Choosing N-representability conditions beyond P, Q and G: 7 electrons in 7 orbitals of Co(OH)(CO)₅⁺

Co(OH)(CO)₅⁺, octahedral at the metal. Bond lengths in Å: C10–O11 1.15. We keep 7 electrons in 7 localized ROHF/6-31G orbitals of the doublet, and freeze the other 98. Filled in the mean field: 1 = σ(C10–O11), 2 = π(C10–O11), 3 = π′(C10–O11). Half filled: 4 = d(Co). Empty: 5 = π*(C10–O11), 6 = π*′(C10–O11), 7 = σ*(C10–O11).

H = Σ h_pq E_pq + ½ Σ (pq|rs)(E_pq E_rs − δ_qr E_ps), where E_pq = a_p†a_q + b_p†b_q, and a and b annihilate up and down electrons. Our bounds are for this finite model, defined by these rounded integrals, with h_pq = h_qp, (pq|rs) = (qp|rs) = (rs|pq) and all others zero. Repulsion integrals under 5 were replaced by their mean field. All energies are in millihartree.
h11 = −5326, h22 = −4049, h33 = −4053, h44 = −1963, h55 = −3321, h66 = −3302, h77 = −3263, h14 = −90, h17 = 432, h25 = 394, h34 = −2, h36 = 393, h47 = 188, h67 = 2
(11|11) = 938, (11|22) = 666, (11|33) = 668, (11|44) = 222, (11|55) = 584, (11|66) = 582, (11|77) = 771, (22|22) = 626, (22|33) = 575, (22|44) = 207, (22|55) = 526, (22|66) = 490, (22|77) = 590, (33|33) = 630, (33|44) = 206, (33|55) = 491, (33|66) = 525, (33|77) = 591, (44|44) = 864, (44|55) = 275, (44|66) = 267, (44|77) = 250, (55|55) = 566, (55|66) = 519, (55|77) = 567, (66|66) = 566, (66|77) = 566, (77|77) = 699
(12|12) = 83, (13|13) = 83, (15|15) = 28, (16|16) = 27, (17|17) = 167, (23|23) = 26, (25|25) = 153, (26|26) = 14, (27|27) = 33, (35|35) = 14, (36|36) = 151, (37|37) = 33, (47|47) = 8, (56|56) = 23, (57|57) = 43, (67|67) = 42
(11|14) = 30, (11|17) = −103, (11|25) = −73, (11|36) = −73, (11|47) = −40, (22|14) = 18, (22|17) = −95, (22|25) = −114, (22|36) = −97, (22|47) = −30, (33|14) = 18, (33|17) = −96, (33|25) = −99, (33|36) = −115, (33|47) = −31, (44|14) = −13, (44|17) = 25, (44|25) = 47, (44|36) = 45, (44|46) = −8, (44|47) = 51, (55|14) = 6, (55|17) = 8, (55|25) = 19, (55|36) = 11, (55|47) = −18, (66|14) = 6, (66|17) = 10, (66|25) = 13, (66|36) = 21, (66|47) = −19, (77|14) = 19, (77|17) = −53, (77|25) = −33, (77|36) = −33, (77|47) = −30
(12|15) = −9, (12|27) = −14, (12|45) = −8, (12|57) = 50, (13|16) = −8, (13|37) = −15, (13|46) = −8, (13|67) = 50, (14|17) = −15, (14|25) = −12, (14|36) = −12, (15|27) = 28, (15|57) = 7, (16|37) = 28, (16|67) = 7, (17|25) = 121, (17|36) = 120, (17|47) = 12, (23|26) = −8, (23|35) = −8, (23|56) = 18, (25|36) = 123, (25|47) = 10, (26|35) = 14, (36|47) = 10, (45|57) = −7, (46|67) = −7

How cheaply can we bound the energy E of the lowest doublet to within 0.2? The variational 2-RDM (two-electron reduced density matrix) lower bound, or bootstrap, is a semidefinite program. Its unknowns are the one- and two-body moments (expectation values), and it minimizes ⟨H⟩ under conditions that the true state meets. The moments that it finds, the minimizer, need not be those of any state. They can be taken real, and averaged over spin rotations and the changes of orbitals' signs that leave H unchanged. For an open shell, averaging over rotations makes the program smaller but the bound weaker. We start with the sum rules ⟨N⟩ = 7, ⟨E_pq N⟩ = 7⟨E_pq⟩ and ⟨S²⟩ = ¾, and with ⟨O†O⟩ ≥ 0 for every O that removes two electrons (the P condition), adds two (Q) or moves one (G). At each step we try further conditions, going on to larger ones, up to a limit, if none gains much. We shortlist them by their results, and from that list keep the cheapest that meets the target, or else the cheapest that gains at least nine tenths as much as the best.

For orbital 1, say, α1 = a1†a1, β1 = b1†b1, α1′ = 1 − α1, n1 = E11, m1 = 2 − n1, q1 = n1 − 1, S1 is its spin, and z1, s1 and d1 project on zero, single and double occupation. A configuration lists the number of electrons in each orbital. The upper bound comes from a trial state, here the lowest doublet eigenvector, at −18212.615. Its main configurations, with their weights rounded down, are 2221000 93.3%, 2111110 2.0%, 2021200 1.3%, 2201020 1.3%, 1121101 0.44%, 1211011 0.43%. Numbers are computed in floating point unless they are called proved. Proved bounds are rounded outwards. Unproved energies and gains can be off by 1 in their last digit, as we round them so that they add up. Working uses the printed numbers, an expectation value given without working uses the unrounded moments, and a 0 may be a small number rounded.

Step 1. P, Q and G give −18218.055, which leaves a gap of 5.440. We show a few of the moments, rounded, in units of 10⁻⁴. We mostly pick ones that differ a lot from the trial state's, or that a test below depends on.
moment | meaning | trial state | minimizer
m2q4 | holes in π(C10–O11) times excess electrons in d(Co) | 0 | −42
q4n5 | excess electrons in d(Co) times electrons in π*(C10–O11) | 0 | −43
S1·S4 | spin correlation of σ(C10–O11) and d(Co) | 0 | −64
S3·S4 | spin correlation of π′(C10–O11) and d(Co) | 0 | 75
S4·S6 | spin correlation of d(Co) and π*′(C10–O11) | 0 | −69
S4·S7 | spin correlation of d(Co) and σ*(C10–O11) | 0 | −34
E52E63 | electrons from π(C10–O11) to π*(C10–O11) and from π′(C10–O11) to π*′(C10–O11) | −2732 | −2944
Against the trial state, the minimizer changes the terms of H that move no electrons by +9.60. Among the others, it saves most on moving two electrons from π(C10–O11) and π′(C10–O11) to π*(C10–O11) and π*′(C10–O11) (−5.13), then a pair from π′(C10–O11) to π*′(C10–O11) (−1.91), then a pair from π(C10–O11) to π*(C10–O11) (−1.91).

To find the numbered tests, we scan thousands of simple inequalities at the minimizer, and pick a few that it breaks, favouring short ones with a large estimated gain.

(1) An odd number of electrons in σ(C10–O11), d(Co) and σ*(C10–O11) leaves a net spin. With Y = m1 − q4 − n7 and T = S1 + S4 + S7, Y + 2Tz is odd, so its square is at least 1, and averaging over rotations gives 3Y² + 4T² ≥ 3.
⟨Y²⟩ = ⟨1 + m1 + n7 + 2 z1 − s4 + 2 d7 − 2 m1q4 − 2 m1n7 + 2 q4n7⟩ = 10000 + 147 + 149 + 2(27) − 9994 + 2(34) − 2(−12) − 2(207) + 2(−15) = 4
⟨T²⟩ = ⟨¾ s1 + ¾ s4 + ¾ s7 + 2 S1·S4 + 2 S1·S7 + 2 S4·S7⟩ = ¾(93) + ¾(9994) + ¾(80) + 2(−64) + 2(−49) + 2(−34) ≈ 7331
⟨3Y² + 4T² − 3⟩ = 3(4) + 4(7331) − 30000 = −664, which is impossible. The trial state gives 201. Mixing in 664/865 ≈ 77% of the trial state would repair it, so alone it can close at most that much of the gap.

Erdahl's T1 condition is ⟨O†O + OO†⟩ ≥ 0 for any sum O of products of three annihilators. The three-body terms cancel.
(2) This tests a diagonal element of T1 on d(Co) and π*(C10–O11), with u = a4b4a5, writing (u,v) for ⟨u†v + vu†⟩.
(u,u) = ⟨α4β4α5 + α4′β4′α5′⟩ = ⟨½ − ½ q4 − ½ s4 + ½ q4n5⟩ = 5000 − ½(−3) − ½(9994) + ½(−43) = −17, which is impossible. The trial state gives 1.1.

(3) An orbital that is empty or doubly occupied acts as a spin ½ (Anderson's pseudospin), which adding a pair flips. W = ¼[(n2 − 1)(n4 − 1) + (E24² + E42²)] is a product of the pseudospins of π(C10–O11) and d(Co). It is ¼ or −¾ if neither is singly occupied, and otherwise 0. So W ≤ ¼(1 − s4).
⟨¼(1 − s4) − W⟩ = ⟨¼ − ¼ q4 − ¼ s4 + ¼ m2q4 − ½ E42²⟩ = 2500 − ¼(−3) − ¼(9994) + ¼(−42) − ½(0) = −8.25, which is impossible. The trial state gives 0.5.

T2 is like T1, but for products of a creator followed by two annihilators. T2′ extends T2 by letting each of its two squares add its own single annihilators, on any of the same orbitals, to O. Braces limit O to some orbitals. Three sets in braces give the orbitals for each of O's three factors. We can ask that a few orbitals have a positive reduced density matrix, with only the electron numbers and spins that the other orbitals can complete. Its higher moments are new unknowns, shared with any other condition on those orbitals. Three-positivity is ⟨O†O⟩ ≥ 0 for every O with terms of degree one and three, with the three-body moments as new unknowns.
A condition's cost is its number of Lagrange multipliers: one for an equation or inequality, and r(r + 1)/2 for each spin block with r rows, which makes 3724 for P, Q and G. Its least eigenvalue is that of its matrix at the current minimizer, in the moments' units, with a row for each distinct product of operators. Its gain is the rise in the bound when we add it and solve again. A density matrix has a row for each allowed state. Higher moments are chosen to make the least eigenvalue as large as possible, even where kept conditions share them.
To search for good orbitals for a type of condition, we estimate the gains of many choices, solve with up to three of the most promising, and list the best. Other candidates may just take the orbitals of a numbered test. In all we solve with 38 conditions, and list 12. From a long list like this one we also drop some at random, but never the best of all.
condition | cost | least eigenvalue | gain
T1 on {4}{4}{5} | 1 | −17 | 0.057
(1) alone | 1 | – | 0.019
density matrix of {2,4} | 15 | −4.2 | 0.058
T2 on {2,4} | 39 | −17 | 0.058
(3) for every choice of orbitals | 42 | – | 0.060
density matrix of {1,4,7} | 105 | −1.8 | 0.109
density matrices of {1,2,4}, {1,2,7}, {1,3,7} and {2,3,4} | 420 | −1.5 | 0.305
T1 on {2,5,7}{1,2,4,7}{1,4,5,7} | 796 | −40 | 0.520
T1 on {1,2,4,5,7} | 875 | −42 | 0.532
three-positivity on {2,3,4} | 1094 | −8.3 | 0.087
T1 on {1,2,3,5,6,7} | 2695 | −18 | 1.143
T2′ on {2,5,6,7}†{6,7}{1,2,3,6,7} | 3332 | −10 | 0.495
We keep T1 on {1,2,3,5,6,7}, and the gap falls to 4.297.

Step 2. The unit is now 10⁻⁵.
moment | meaning | trial state | minimizer
m1n7 | holes in σ(C10–O11) times electrons in σ*(C10–O11) | 1700 | 1973
m3n6 | holes in π′(C10–O11) times electrons in π*′(C10–O11) | 8834 | 9942
S2·S4 | spin correlation of π(C10–O11) and d(Co) | 0 | 939
S3·S4 | spin correlation of π′(C10–O11) and d(Co) | 0 | 995
E52E63 | electrons from π(C10–O11) to π*(C10–O11) and from π′(C10–O11) to π*′(C10–O11) | −27317 | −29064

(4) This tests the amplitude for moving an electron from σ(C10–O11) to d(Co) with the T1 operators u = a1a2a7, v = a2a3a6 and w = a2a4a7.
(u,u) = ⟨α1α2α7 + α1′α2′α7′⟩ = ⟨½ n7 + ¼ m1m2 − ¼ m1n7 − ¼ m2n7 + ⅓ S1·S2 + ⅓ S1·S7 + ⅓ S2·S7⟩ = 22
(v,v) = ⟨α2α3α6 + α2′α3′α6′⟩ = ⟨½ n6 + ¼ m2m3 − ¼ m2n6 − ¼ m3n6 + ⅓ S2·S3 + ⅓ S2·S6 + ⅓ S3·S6⟩ = 65
(w,w) = ⟨α2α4α7 + α2′α4′α7′⟩ = ⟨¼ m2 + ¼ n7 − ¼ m2q4 − ¼ m2n7 + ¼ q4n7 + ⅓ S2·S4 + ⅓ S2·S7 + ⅓ S4·S7⟩ = 2150
(u,v) = ⟨−a1†a7†a6a3⟩ = ⟨−⅙ E13E76 + ⅙ E73E16⟩ = 38
(u,w) = ⟨a4†a1α2′ − a4†a1α7⟩ = ⟨⅙ E41m2 − ⅙ E41n7 + ⅙ E42E21 + ⅙ E71E47⟩ = 257
(v,w) = ⟨a4†a7†a6a3⟩ = ⟨⅙ E43E76 − ⅙ E73E46⟩ = −37
For O = 11u − 5v − w, (O,O) = 121(22) + 25(65) + 2150 − 110(38) − 22(257) + 10(−37) = −3767, which is impossible. The trial state gives 3971. So alone it can close at most 3767/7738 ≈ 49% of the gap.

Doublet or quartet limits O to that spin.
We solve with 9 conditions, and list 7.
condition | cost | least eigenvalue | gain
(4) alone | 1 | – | 0.017
T1 on {1,2,4,5,7} | 875 | −415 | 0.286
density matrix of {1,4,6,7} | 943 | −3.6 | 0.285
density matrices of {1,2,4,7} and {1,4,6,7} | 1886 | −5.7 | 0.343
doublet T1 on {4,6,7}{1,2,4,6,7}{1,2,3,5,6,7} | 3240 | −551 | 0.396
all of T1 | 6958 | −569 | 0.780
T2′ on {1,4,5,7}†{1,4,7}{1,2,4,5,6,7} | 8436 | −216 | 0.329
We keep all of T1, and the gap falls to 3.517.

Step 3. The unit is now 10⁻⁴.
moment | meaning | trial state | minimizer
m3 | holes in π′(C10–O11) | 592 | 650
n5 | electrons in π*(C10–O11) | 590 | 649
n6 | electrons in π*′(C10–O11) | 589 | 648
E52² | a pair from π(C10–O11) to π*(C10–O11) | −2329 | −2489
E52E63 | electrons from π(C10–O11) to π*(C10–O11) and from π′(C10–O11) to π*′(C10–O11) | −2732 | −2870

A triangle inequality says that the probabilities of an occupation pattern on three spin orbitals and of its opposite have a nonnegative sum.
We solve with 12 conditions, and list 7.
condition | cost | least eigenvalue | gain
all triangle inequalities | 728 | 0.76 | 0.000
density matrix of {1,2,5,7} | 943 | −0.06 | 0.133
three-positivity on {1,2,3} | 1094 | 3.0 | 0.000
density matrices of {1,2,5,7} and {1,3,6,7} | 1886 | −0.06 | 0.252
T2′ on {1,2,5,7} | 2928 | −1.8 | 0.027
doublet T1 on {4,6,7}{1,2,4,6,7}{1,2,3,5,6,7} | 3240 | 0.02 | 0.000
T2′ on {1,3,5,6,7}†{1,2,3,6,7}{1,2,3,5,6,7} | 20428 | −14 | 1.213
The last addition has cut the gain of doublet T1 on {4,6,7}{1,2,4,6,7}{1,2,3,5,6,7} from 0.396 to 0.000. We keep T2′ on {1,3,5,6,7}†{1,2,3,6,7}{1,2,3,5,6,7}, and the gap falls to 2.304.

Step 4.
moment | meaning | trial state | minimizer
n5 | electrons in π*(C10–O11) | 590 | 634
S2·S4 | spin correlation of π(C10–O11) and d(Co) | 0 | 13
S3·S4 | spin correlation of π′(C10–O11) and d(Co) | 0 | 13
E52² | a pair from π(C10–O11) to π*(C10–O11) | −2329 | −2432
E52E63 | electrons from π(C10–O11) to π*(C10–O11) and from π′(C10–O11) to π*′(C10–O11) | −2732 | −2791
Against the trial state, the minimizer changes the terms of H that move no electrons by +4.21. Among the others, it saves most on moving two electrons from π(C10–O11) and π′(C10–O11) to π*(C10–O11) and π*′(C10–O11) (−1.59), then a pair from π(C10–O11) to π*(C10–O11) (−1.56), then a pair from π′(C10–O11) to π*′(C10–O11) (−0.96).

We solve with 6 conditions, and list 5.
condition | cost | least eigenvalue | gain
density matrix of {1,4,5,7} | 943 | −0.05 | 0.052
density matrices of {1,2,5,7} and {1,3,6,7} | 1886 | −0.02 | 0.012
T2 on {1,2,4,5,7} | 9150 | −1.5 | 0.012
three-positivity on {1,2,4,5,7} | 21330 | −2.4 | 0.158
T2 on {2,3,4,5,6,7}†{1,2,3,4,6,7}{1,2,3,4,5,6,7} | 49617 | −10 | 0.527
We keep T2 on {2,3,4,5,6,7}†{1,2,3,4,6,7}{1,2,3,4,5,6,7}, and the gap falls to 1.777.

We stop here, as the conditions have grown too costly.

These four additions cost 79698, and fall short of the target. Leaving out each addition in turn would lose 0.000, 0.129, 0.444 and 0.527. For comparison, P, Q and G would leave 3.517 with all of T1 at a cost of 6958, or 0.665 with all of T2′ at a cost of 74781.

For the member of the multiplet with Sz = S, which S₊ annihilates, instead of the average over rotations, P, Q and G alone would cost 10675 and leave an energy gap of 4.724.

For the conditions that we kept, the Lagrange multipliers write H as a constant plus terms with nonnegative expectation values (a sum-of-squares certificate, too long to print). Rounding them and the trial state, checking in exact arithmetic and rounding the result outwards proves −18214.392 ≤ E ≤ −18212.615.
Evaluating the certificate in the trial state shows where the remaining gap is, rounded so as to add up: 0.033 in P, 0.052 in Q, 0.506 in G, 0.174 in all of T1, 0.440 in T2′ on {1,3,5,6,7}†{1,2,3,6,7}{1,2,3,5,6,7} and 0.572 in T2 on {2,3,4,5,6,7}†{1,2,3,4,6,7}{1,2,3,4,5,6,7}. The other condition has under 0.001.